Bounds on ground-state correlations in the extended Hubbard model on the diamond chain at n = 1

Spin-½ electrons move on an infinite one-dimensional lattice with sites A, B and C in each cell. Each cell's bonds, with the far end's cell offset in brackets, are A–B, A–C, B–A(1), C–A(1). Coordination numbers are 4 for A, and 2 for B and C.

  H = Σ_bonds [−t T_ij + V q_i q_j] + Σ_sites (U/2) q_i²,

with T_ij = Σ_σ (c†_iσ c_jσ + h.c.) and q_i = n_i − 1. Here t = 1, V = 1.5 and U = 12. There is n = 1 electron per site, and e is the ground-state energy per site. What can be proved about ⟨q(A0)²⟩ and ⟨S(A0)·S(B0)⟩, with S_i the spin at i, and about other local means, in any ground state averaged over the translations and point symmetries of H? Sites are named by position, so B1 is site B of cell 1.

Bounds and proved ranges are rounded outwards (lower ends down, upper ends up). Percentages and ratios come from the printed numbers.

Averaging also over spin rotations and the particle–hole symmetry changes none of the means bounded here. The state's expectation values (moments) have the given density, and obey four more kinds of constraint. Minimizing and maximizing a mean over all symmetric moments that do so is a semidefinite program, whose dual certifies the range.

Positivity: ⟨O†O⟩ ≥ 0 for every O on one bond, and for all linear combinations of the following. Operators are taken from windows: those of radius 0 to 4, counted in bonds, around the site A0 hold 1, 5, 7, 11 and 13 sites. The largest supplies c_i; b_i. That of radius 3 supplies S_i; {n_i, n_i²}; c_i c_i; c†_i c_j; c_i c_j; q_i c_j; S_i c_j; c†_i c_j c_j; S_i S_j; q_i c_l. Here a pair i, j is a bond; l is two bonds from i; b_iσ = (2n_i,−σ − 1)c_iσ. Adjoints and all spin components are included. Positivity is also imposed for all O on the sites A0 B0 C0 A1. These involve 800 moments and give e ≥ −0.3104.

Energy: a ground state lies below every trial state. Uncorrelated sites, filled at random so as to minimize just the on-site terms, have energy 0. A Hartree–Fock state (local spins up to 0.48, a net spin of 0.17 per site) gives e ≤ −0.2463. Matrix-product states of bond dimension 16, 40 and 100 give e ≤ −0.2920, −0.2922 and −0.2923, the last with Sᶻ = 1/2 per cell. So the moments' energy is held below −0.2923.

Stationarity: ⟨[H, O]⟩ = 0 for every number-conserving O. A search among O of low degree gave nine independent equations with no new moments, raising the bound to −0.3103.

Stability: the state is a ground state of H − μN for some chemical potential μ, so ⟨O†[H − μN, O]⟩ ≥ 0. This is imposed for linear combinations of one-site operators from the window of radius 3. Particle–hole symmetry allows μ = 0, so they may add or remove particles. For Hermitian O it is the sum rule ⟨[O, [H, O]]⟩ ≥ 0:
  O = q(A0) gives 4⟨T(A0,B0)⟩ ≥ 0.

The table has the proved ranges as constraints are added, and then as some are weakened again.
constraints | ⟨q(A0)²⟩ | ⟨S(A0)·S(B0)⟩ | seconds
single bonds and energy | 0.0032 to 0.5841 | −0.748 to 0.069 | <0.1
positivity and energy | 0.0458 to 0.1177 | −0.358 to −0.283 | 5
+ stationarity | 0.0677 to 0.0937 | −0.350 to −0.286 | 6
+ stability | 0.0677 to 0.0937 | −0.350 to −0.286 | 7
all four, with the mean-field ceiling −0.2463 | 0.0548 to 0.1208 | −0.352 to −0.181 | 7
no energy ceiling | 0.0000 to 0.1705 | −0.352 to 0.250 | 6
no energy ceiling and no stability | 0.0000 to 1.0000 | −0.353 to 0.250 | 3
For ⟨q(A0)²⟩, stationarity narrows the range by 64%. With no ceiling it is 6.6 times as wide, and there stability cuts 83% of the range. For ⟨S(A0)·S(B0)⟩, stationarity narrows the range by 15%. With no ceiling it is 9.4 times as wide.

With all constraints, and P_ij = c†_i↑ c†_i↓ c_j↓ c_j↑ + h.c., the proved ranges are these, beside uncertified values.
mean | bonds apart | proved range | best trial state | mean field
⟨q(A0)²⟩ | 0 | 0.0677 to 0.0937 | 0.0720 | 0.0654
⟨q(B0)²⟩ | 0 | 0.034 to 0.049 | 0.038 | 0.033
⟨T(A0,B0)⟩ | 1 | 0.400 to 0.471 | 0.413 | 0.359
⟨S(A0)·S(B0)⟩ | 1 | −0.350 to −0.286 | −0.332 | −0.237
⟨S(B0)·S(C0)⟩ | 2 | 0.029 to 0.233 | 0.231 | 0.234
⟨S(A0)·S(A1)⟩ | 2 | −0.006 to 0.225 | 0.160 | 0.217
⟨S(B0)·S(B1)⟩ | 2 | −0.072 to 0.250 | 0.202 | 0.233
⟨q(A0) q(B0)⟩ | 1 | −0.0251 to −0.0162 | −0.0177 | −0.0161
⟨q(A0) q(A1)⟩ | 2 | −0.019 to 0.017 | −0.0004 | −0.001
⟨q(B0) q(C0)⟩ | 2 | −0.007 to 0.006 | −0.001 | −0.001
⟨q(B0) q(B1)⟩ | 2 | −0.009 to 0.008 | −0.0003 | −0.0001
⟨P(A0,B0)⟩ | 1 | 0.0154 to 0.0223 | 0.0175 | 0.0161

The sign of the spin correlation is antiferromagnetic for ⟨S(A0)·S(B0)⟩, and ferromagnetic for ⟨S(B0)·S(C0)⟩, and left open for ⟨S(A0)·S(A1)⟩ and ⟨S(B0)·S(B1)⟩. The ranges prove, for instance, ⟨q(A0)²⟩ > ⟨q(B0)²⟩. They exclude the mean-field value of ⟨q(A0)²⟩, ⟨q(B0)²⟩, ⟨T(A0,B0)⟩, ⟨S(A0)·S(B0)⟩, ⟨S(B0)·S(C0)⟩ and ⟨q(A0) q(B0)⟩. The energy itself is known to 6.2% of the 0.2923 gained over the uncorrelated sites: −0.3103 ≤ e ≤ −0.2923.